Lowest level of a polyomino of 19 squares with free and attractive walls

· A B · · ·
· C D E F ·
G H I J K L
M N O P Q ·
· · R S · ·

In the union of these 19 unit squares, a particle has the energy ∫|∇ψ|² + ∮αψ², so that ∂ψ/∂n + αψ = 0 on the boundary. Here α = −1 along the top of EF; and α = 0 (free, or Neumann) on every other wall. Bound the lowest eigenvalue λ, in the continuum. Where is the coarse lower bound's slack?

Bounds are rounded outwards (lower ones down, upper ones up). Gaps come from the printed bounds.

A constant ψ gives λ ≤ (−1×2)/19 = −2/19. Along a straight run of squares, the energy per unit probability is at least the lowest level of an interval with the same length and end coefficients.

direction | runs | length | α at the ends | level ≥
along x | AB, RS | 2 | 0, 0 | 0
along x | CDEF | 4 | 0, 0 | 0
along x | GHIJKL | 6 | 0, 0 | 0
along x | MNOPQ | 5 | 0, 0 | 0
along y | ACHN | 4 | 0, 0 | 0
along y | BDIOR | 5 | 0, 0 | 0
along y | EJPS | 4 | −1, 0 | −1.002
along y | FKQ | 3 | −1, 0 | −1.010
along y | GM | 2 | 0, 0 | 0
along y | L | 1 | 0, 0 | 0

No square's two runs are cheaper than F's, so slicing gives λ ≥ −1.01.

From above, try a piecewise bilinear ψ with these corner values:

 ·  2  2  2  ·  ·  ·
 ·  2  2  5 16 19  ·
 1  1  2  4  6  6  3
 1  1  1  2  3  3  4
 1  1  1  1  2  2  ·
 ·  ·  1  1  1  ·  ·

Summed over A to S, ∫|∇ψ|² = (0 + 36 + 4 + 40 + 516 + 816 + 0 + 4 + 28 + 52 + 54 + 28 + 0 + 0 + 4 + 12 + 6 + 0 + 4)/6 = 802/3 and ∫ψ² = (144 + 288 + 112 + 400 + 2400 + 5376 + 36 + 58 + 196 + 532 + 756 + 586 + 36 + 36 + 58 + 150 + 228 + 36 + 58)/36 = 5743/18. The integral of ψ² is 1282/3 where α = −1. So λ ≤ −2880/5743 ≤ −0.5014.

Hersch's method gives each shared edge its own number p, and adds p∫ψ² over that edge to the energy on one side and −p∫ψ² on the other, which changes nothing in total. Each square then separates into intervals with these Robin coefficients at their ends (α at walls), and λ is at least the lowest square's level. The table gives each interval's two coefficients and its ground state, with rounded constants and coordinates measured within the square, and adds up the exact levels, each rounded down.

square | x ends: ground state | y ends: ground state | level ≥
A | (0, −0.56): cosh(0.826x) | (0.03, 0): cos(0.172(1−y)) | −0.682 + 0.029 = −0.653
B | (0.56, 0): cos(0.685(1−x)) | (−0.83, 0): cosh(1.06(1−y)) | 0.469 − 1.119 = −0.650
C | (0, −0.68): cosh(0.930x) | (0.27, −0.03): cos(0.463y − 0.53) | −0.866 + 0.214 = −0.652
D | (0.68, −1.35): cosh(1.41x + 0.53) | (0.69, 0.83): cos(1.16y − 0.54) | −1.982 + 1.342 = −0.640
E | (1.35, −0.34): sin(0.640x + 0.44) | (0.83, −1): cosh(1.03y + 1.1) | 0.409 − 1.057 = −0.648
F | (0.34, 0): cos(0.552(1−x)) | (1.13, −1): sinh(0.980y + 1.3) | 0.304 − 0.961 = −0.657
G | (0, −0.63): cosh(0.887x) | (0.14, 0): cos(0.366(1−y)) | −0.788 + 0.133 = −0.655
H | (0.63, −0.79): cosh(0.833x + 0.99) | (0.43, −0.27): sin(0.204y + 0.44) | −0.694 + 0.041 = −0.653
I | (0.79, −0.53): sinh(0.382x + 0.53) | (0.65, −0.69): cosh(0.703y + 1.6) | −0.147 − 0.495 = −0.642
J | (0.53, −0.3): sin(0.257x + 0.45) | (0.79, −0.83): cosh(0.839y + 1.7) | 0.065 − 0.705 = −0.640
K | (0.3, 0.54): cos(0.879x − 0.33) | (0.68, −1.13): cosh(1.19y + 0.65) | 0.773 − 1.413 = −0.640
L | (−0.54, 0): cosh(0.808(1−x)) | (0, 0): 1 | −0.653
M | (0, −0.43): cosh(0.707x) | (0, −0.14): cosh(0.383y) | −0.500 − 0.147 = −0.647
N | (0.43, −0.41): sinh(0.394x + 1.6) | (0, −0.43): cosh(0.707y) | −0.156 − 0.500 = −0.656
O | (0.41, −0.36): sinh(0.310x + 0.99) | (0.4, −0.65): cosh(0.745y + 0.60) | −0.097 − 0.555 = −0.652
P | (0.36, −0.24): sin(0.180x + 0.46) | (0.65, −0.79): cosh(0.827y + 1.1) | 0.032 − 0.685 = −0.653
Q | (0.24, 0): cos(0.471(1−x)) | (0, −0.68): cosh(0.930y) | 0.221 − 0.866 = −0.645
R | (0, −0.18): cosh(0.437x) | (0, −0.4): cosh(0.678y) | −0.192 − 0.460 = −0.652
S | (0.18, 0): cos(0.412(1−x)) | (0, −0.65): cosh(0.905y) | 0.169 − 0.819 = −0.650

Hence λ ≥ −0.657, set by F. Subdividing tightens this. Each row below uses the optimal p on its grid for the lower bound, and Rayleigh–Ritz with piecewise biquadratic functions for the upper one. Graded parts grow as 1:3:5:… from both ends.

parts per side | numbers p | functions | lower | upper | gap/(−upper) | time
1 | 27 | 99 | −0.651 | −0.603 | 8.0% | 10 ms
2 equal | 130 | 349 | −0.632 | −0.610 | 3.6% | 30 ms
4 graded | 564 | 1305 | −0.6201 | −0.6141 | 0.98% | 70 ms
8 graded | 2344 | 5041 | −0.6164 | −0.6148 | 0.26% | 0.3 s
16 graded | 9552 | 19809 | −0.61534 | −0.61493 | 0.067% | 1.4 s

With undivided squares, the best p makes all 19 levels equal, and their Lagrange multipliers act as probabilities. On the best trial state the 19 inequalities have a total slack of −0.61493 − (−0.651) ≈ 0.036. The shares, uncertified, are:

square | multiplier | trial probability | slack
F | 50.5% | 50.2% | 6.2%
E | 24.7% | 23.6% | 26.8%
K | 6.0% | 6.4% | 8.0%
J | 4.2% | 4.1% | 1.2%
L | 3.3% | 3.7% | 17.1%
D | 3.4% | 3.3% | 20.7%
B | 1.4% | 1.9% | 16.8%
Q | 1.3% | 1.5% | 0.4%
I | 1.5% | 1.3% | 1.1%
P | 0.8% | 0.9% | 0.4%
A | 0.7% | 0.7% | 0.2%
C | 0.6% | 0.7% | 0.2%
the other seven together | 1.6% | 1.7% | 0.9%